Lower bounds from smaller clusters, for an exciton on a neutral double donor with hole mass 3 and electron mass 1 in a plane

Five point charges move in a continuous plane, with H = Σ pᵢ²/2mᵢ + Σᵢ<ⱼ qᵢqⱼ/rᵢⱼ and ħ = 1. Particles 1 to 5 have charges +2, +1, −1, −1, −1 and masses ∞, 3, 1, 1, 1. E is the bottom of the spectrum. No exclusion principle is imposed, as if identical particles were bosons or all had different internal states. Labels such as 13 name groups of particles. Bound E by splitting H.

Bounds are rounded outwards (lower ones down, upper ones up). Gaps, and percentages of them, come from the printed numbers.

If H is split into pieces, E is at least the sum of their ground energies. An attraction −g/r with kinetic energy νk²/2, where the momentum k is conjugate to the separation, has the ground energy −2g²/ν. An isolated pair has ν = 1/mᵢ + 1/mⱼ:
attracting pairs | g | ν | energy alone
13, 14, 15 | 2 | 1 | −8
23, 24, 25 | 1 | 4/3 | −1.5

Drop the repulsions (12, 34, 35, 45) and divide each particle's kinetic energy equally among its attractions. Rounded down, the pairs get ν₁₃ = ν₁₄ = ν₁₅ = 0.5; ν₂₃ = ν₂₄ = ν₂₅ = 11/18, so E ≥ −2[3 × 4/0.5 + 3 × 1/(11/18)] ≥ −57.819. Better, particle 2 gives 1/3 to 23, 1/3 to 24 and 1/3 to 25; 3 gives 0.74 to 13 and 0.26 to 23; 4 gives 0.74 to 14 and 0.26 to 24; 5 gives 0.74 to 15 and 0.26 to 25. Then ν₁₃ = ν₁₄ = ν₁₅ = 0.74; ν₂₃ = ν₂₄ = ν₂₅ = 0.3711, and E ≥ −2[3 × 4/0.74 + 3 × 1/0.3711] ≥ −48.601.

Any combination Σcₙpₙ with cⱼ − cᵢ = 1 (and c₁ = 0) is conjugate to the separation of i and j. A semidefinite program picks
k₁₃ = 0.116p₂ + p₃ + 0.02p₄ + 0.02p₅, ν₁₃ = 0.83
k₁₄ = 0.116p₂ + 0.02p₃ + p₄ + 0.02p₅, ν₁₄ = 0.83
k₁₅ = 0.116p₂ + 0.02p₃ + 0.02p₄ + p₅, ν₁₅ = 0.83
k₂₃ = −0.438p₂ + 0.562p₃ − 0.061p₄ − 0.061p₅, ν₂₃ = 0.52
k₂₄ = −0.438p₂ − 0.061p₃ + 0.562p₄ − 0.061p₅, ν₂₄ = 0.52
k₂₅ = −0.438p₂ − 0.061p₃ − 0.061p₄ + 0.562p₅, ν₂₅ = 0.52
To three decimals, Σνk² is 0.333p₂² + 0.999p₃² + 0.999p₄² + 0.999p₅², and twice the kinetic energy is 0.333p₂² + p₃² + p₄² + p₅². Unrounded, the latter minus the former is positive semidefinite. So E ≥ −2[3 × 4/0.83 + 3 × 1/0.52] ≥ −40.455.

A triple can also keep part of a repulsion. Each takes a positive part of the kinetic form, which fixes its three ν (rounded here, with their shares of the isolated values; the rest of each is spent in triples that lack that pair). Its energy is at least inf (hφ)/φ for its Hamiltonian h and any φ > 0 (Barta). Here log φ is a polynomial of 255 terms in compactified distances, and Bernstein expansions verify the infimum. With optimized shares:
134 (and likewise 135, 145): potential −0.73/r₁₃ − 0.73/r₁₄ + 0.89/r₃₄, with ν₁₃ = 0.3157 (32%), ν₁₄ = 0.3157 (32%), ν₃₄ = 0.5238 (26%). Its pair 13 alone would have −3.376, and the triple is above −3.4394.
234 (and likewise 235, 245): potential −0.08/r₂₃ − 0.08/r₂₄ + 0.11/r₃₄, with ν₂₃ = 0.05421 (4.1%), ν₂₄ = 0.05421 (4.1%), ν₃₄ = 0.00415 (0.21%). Its pair 23 alone would have −0.2361, and the triple is above −0.2433.
123 (and likewise 124, 125): potential −0.54/r₁₃ − 0.84/r₂₃ + (2/3)/r₁₂, with ν₁₃ = 0.3520 (35%), ν₂₃ = 0.6586 (49%), ν₁₂ = 0.0670 (20%). Its pair 23 alone would have −2.143, and the triple is above −2.5060.
So E ≥ −3 × 3.4394 − 3 × 0.2433 − 3 × 2.5060 ≥ −18.567.

From above, 300 correlated Gaussians give E ≤ −15.071, in ball arithmetic. Relative to that energy:
pieces | E ≥ | gap | seconds
pairs, equal shares | −57.819 | 284% | –
pairs, tuned shares | −48.601 | 222% | –
pairs, mixed momenta | −40.455 | 168% | 0.02
triples | −18.567 | 23% | 110
Thus −18.567 ≤ E ≤ −15.071, from the row for triples. Triples close 86% of the gap that pairs leave.

The rest is uncertified. The triples' own trial energies add up to −18.280, so up to about 8.2% of their gap comes from bounding them, and the rest from the splitting. With the repulsions dropped, the best triples would give about −38.3. In the Gaussian state the repulsion is 4.54 (12) and 8.79 (34, 35, 45), or 53% of the pairs' gap of 25.384. Each triple's mean in that state exceeds its bound. The last column is the loss, relative to |E|, of the best splitting without that triple and its copies.
triple | mean | excess, over all copies | loss without it
134 (×3) | −2.9669 | 1.4175 | 50%
234 (×3) | 0.0113 | 0.7638 | 2.7%
123 (×3) | −2.0681 | 1.3137 | 52%

The relaxations' optimal ⟨1/r⟩, beside the Gaussian state's:
pairs | coupling | pairs' optimum | triples' optimum | Gaussians
12 | +2 | dropped | 2.3 | 2.27
13, 14, 15 | −2 | 9.64 | 5.6 | 5.85
23, 24, 25 | −1 | 7.69 | 4.1 | 2.79
34, 35, 45 | +1 | dropped | 1.6 | 2.93